Rabi model: bounds on ⟨a†a⟩

A doublet (σz = ±1, σ₊ = σ₋† = |↑⟩⟨↓|) couples to an untruncated oscillator a. In units of a's quantum,
H = a†a + 0.1σz + 0.6(a + a†)(σ₊ + σ₋).
Enclose ⟨a†a⟩ in the lowest of the states that H connects to |0,↓⟩ (no quanta).

Bounds are rounded outwards (lower ones down, upper ones up), and pivots are rounded down. Widths come from the printed numbers.

aσ₊ annihilates |0,↓⟩, and a†σ₊ and a†σ₋ alternately generate |0,↓⟩, |1,↑⟩, |2,↓⟩, |3,↑⟩, |4,↓⟩, …. In this chain d(n) = ⟨n|H|n⟩ and β(n) = ⟨n−1|H|n⟩², counting sites from 0.
|2j,↓⟩: d(2j) = 2j − 0.1, β(2j) = 0.36(2j).
|2j+1,↑⟩: d(2j+1) = (2j+1) + 0.1 = 2j + 1.1, β(2j+1) = 0.36(2j+1).
Thus d = −0.1, 1.1, 1.9, 3.1, 3.9, 5.1, 5.9, 7.1, … and β = 0, 0.36, 0.72, 1.08, 1.44, 1.8, 2.16, 2.52, ….

The lowest state is a trial state for H + εa†a, whose lowest level therefore obeys E(ε) ≤ E(0) + ε⟨a†a⟩. So E(0) is needed from above, and E(±ε) from below. The state ψ = (100, −52, 22, −7, 2) has Σψ² = 13241 and Σdψ² = −1000 + 2974.4 + 919.6 + 151.9 + 15.6 = 3061.5, and the links subtract 2(5200√0.36 + 1144√0.72 + 154√1.08 + 14√1.44) ≥ 8535.1, so ⟨H⟩ ≤ (3061.5 − 8535.1)/13241 ≤ −0.4133. Its own value of a†a, (2704 + 968 + 147 + 16)/13241 ≈ 0.290, is no bound.

For ε = 0.05, d(2j) = 2.1j − 0.1 and d(2j+1) = 2.1j + 1.15. For any weight q > 0, a link can lower the energy by at most qψ(n)² + (β/q)ψ(n−1)², by a completed square. So H ≥ diag R, with R(n) = d(n) − q(n) − β(n+1)/q(n+1) and q(0) = 0. The weights q(2j) = 0.8(2j) and q(2j+1) = 0.8(2j+1) give
R(2j) = 2.1j − 0.1 − 0.8(2j) − 0.45 = 0.5j − 0.55,
R(2j+1) = 2.1j + 1.15 − 0.8(2j+1) − 0.45 = 0.5j − 0.1.
Beyond site 4, R(n) ≥ R(5) = 0.9 ≥ x = −0.3997, so there the pivots of H − x, eliminated inwards by p(n) = d(n) − x − β(n+1)/p(n+1), are at least q(n). From q(5) = 4, rounding down:
p(4): 4.4997 − 1.8/4 → 4.0497
p(3): 3.6497 − 1.44/4.0497 → 3.2941
p(2): 2.3997 − 1.08/3.2941 → 2.0718
p(1): 1.5497 − 0.72/2.0718 → 1.2021
p(0): 0.2997 − 0.36/1.2021 → 0.0002
All are positive, so E(0.05) ≥ −0.3997.

For ε = −0.05, d(2j) = 1.9j − 0.1 and d(2j+1) = 1.9j + 1.05. The same q gives R(2j) = 0.3j − 0.55 and R(2j+1) = 0.3j − 0.2. Beyond site 4, R(n) ≥ R(6) = 0.35 ≥ x = −0.4293, and from q(5) = 4:
p(4): 4.1293 − 1.8/4 → 3.6793
p(3): 3.3793 − 1.44/3.6793 → 2.9879
p(2): 2.2293 − 1.08/2.9879 → 1.8678
p(1): 1.4793 − 0.72/1.8678 → 1.0938
p(0): 0.3293 − 0.36/1.0938 → 0.0001
So E(−0.05) ≥ −0.4293.

Hence ⟨a†a⟩ ≥ (−0.3997 + 0.4133)/0.05 = 0.272 and ⟨a†a⟩ ≤ (−0.4133 + 0.4293)/0.05 = 0.32. With more digits in the energies, and ⟨a†a⟩ ≈ 0.296 as the scale:
last site kept | ε | lower | upper | width/⟨a†a⟩
2 | ±0.1 | 0.11 | 0.48 | 1.3
2 | ±0.01 | −1.25 | 1.84 | 10
2 | ±0.001 | −15.1 | 15.7 | 104
4 | ±0.1 | 0.266 | 0.332 | 0.22
4 | ±0.01 | 0.276 | 0.315 | 0.13
4 | ±0.001 | 0.13 | 0.46 | 1.1
9 | ±0.1 | 0.268 | 0.330 | 0.21
9 | ±0.01 | 0.2925 | 0.2987 | 0.021
9 | ±0.001 | 0.29528 | 0.29589 | 0.0021

The curvature −E″(0) ≈ 0.61 adds about 0.61|ε| to the width at small ε, while errors in the energies are divided by |ε|. From the row with last site 9 and ε = ±0.001, 0.29528 ≤ ⟨a†a⟩ ≤ 0.29589.